A two-dimensional donor with Rashba and Dresselhaus couplings, in an in-plane Zeeman field

In effective atomic units, H = ½p² + ½σ_xp_y − 1.5σ_yp_x − 2σ_x − 1/r, with Pauli matrices σ. The Rashba and Dresselhaus constants are 1 and −0.5, with x along [110]. Enclose E, the second level with even parity under x → −x combined with σ_x, in the 2D continuum.

Bounds are rounded outwards (lower ones down, upper ones up), and each ε up to which W ≥ 0 is proved is rounded down. Gaps and percentages come from the printed numbers.

Without the attraction, H₀ has the lowest band ½p² − √((½p_y − 2)² + (1.5p_x)²). At its minimum the spin lies along the field, and the energy is E₀ = −0.5²/2 − 2 = −2.125. Below, a label (m, spin) stands for its normalized projection on the mirror sector, so that m = 0 with ↑ has the spinor (|↑⟩ + |↓⟩)/√2.

Giving 0.175p² to the attraction puts its second level in this sector, n = 3/2, at −(2/9)/0.35. Then the band of H₀ − 0.175p² starts at −1.5²/1.3 − 0.65·2²/4 = −619/260. Together, E ≥ −3.0157.

To prove E ≥ ε, show that H − ε has at most one negative eigenvalue. For a share t of the kinetic energy, write H − ε = [t(p² + λ²)/2 − 1/r] + W. The bracket is diagonal in the Sturmians, which are Coulomb functions with the common exponent λ and ⟨1/r⟩ = 1. Its entries are tλn − 1, with n = radial nodes + |m| + ½, so only the first few are negative. If W ≥ 0, then W ≥ WP(PWP)⁻¹PW for any projector P (Aronszajn), and with P on a few Sturmians that leaves a finite matrix.

Now P takes all Sturmians with n ≤ N. The upper bound is Rayleigh–Ritz's in the same shells, with its own λ, and both are checked in interval arithmetic.
N | functions | λ | t | lower | upper | gap/binding | seconds, given λ
3/2 | 4 | 1.9 | 0.29 | −2.82 | −2.22 | 1.5 | 0.009
5/2 | 9 | 1.5 | 0.29 | −2.63 | −2.448 | 0.46 | 0.009
9/2 | 25 | 1.5 | 0.247 | −2.5260 | −2.5147 | 0.029 | 0.01
13/2 | 49 | 1.5 | 0.24 | −2.51996 | −2.51933 | 0.0016 | 0.01
19/2 | 100 | 1.5 | 0.24 | −2.5196424 | −2.5196338 | 2.2e-5 | 0.02
27/2 | 196 | 1.5 | 0.24 | −2.519638012 | −2.519637985 | 6.8e-8 | 0.04
The binding energy obeys 0.394637985 ≤ E₀ − E ≤ 0.394638012, and relative gaps use its lower end. The earlier lower bound falls short of the best upper one by 126% (shared kinetic energy).

Keeping only the lowest angular momenta, at N = 19/2 and the same λ, with t searched afresh:
max abs(m) | its weight in ψ at N = 27/2 (uncertified) | lower | upper
0 | 0.4069 | −3.11 | −2.22
1 | 0.3972 | −2.75 | −2.455
2 | 0.1692 | −2.607 | −2.491
3 | 0.0152 | −2.5295 | −2.5133
4 | 0.0085 | −2.5231 | −2.5168

At N = 19/2 and λ = 1.5, a small t leaves more Sturmians with tλn < 1, and a large t makes W ≥ 0 fail sooner:
t | 1/(tλ) | W ≥ 0 is proved up to ε = | lower
0.02 | 33.3 | −2.1505 | none found
0.06 | 11.1 | −2.2044 | none found
0.1 | 6.67 | −2.2625 | −2.519693
0.24 | 2.78 | −2.5103 | −2.5196424
0.47 | 1.42 | −3.1814 | −3.182

The best Ritz function's moments (uncertified) are ⟨1/r⟩ ≈ 0.644, ⟨r⟩ ≈ 2.07, ⟨σ_xp_y⟩ ≈ −0.431, ⟨σ_yp_x⟩ ≈ 0.418 and ⟨σ_x⟩ ≈ 0.888.

Other levels, bounded the same way:
sector | level | lower | upper | level − E ≥ | ≤
odd mirror parity | 1 | −3.03258 | −3.03257 | −0.51295 | −0.51293
even mirror parity | 1 | −4.66922 | −4.66915 | −2.14959 | −2.14951

Varying the Zeeman field:
Zeeman field | E₀ | binding at least | at most
0 | −1.125 | 0.26934 | 0.26936
1 | −1.375 | 0.36421 | 0.36422
2 | −2.125 | 0.39463 | 0.39464
4 | −4.125 | 0.29427 | 0.29428
8 | −8.125 | 0.25504 | 0.25506
So the binding energy isn't monotonic in it.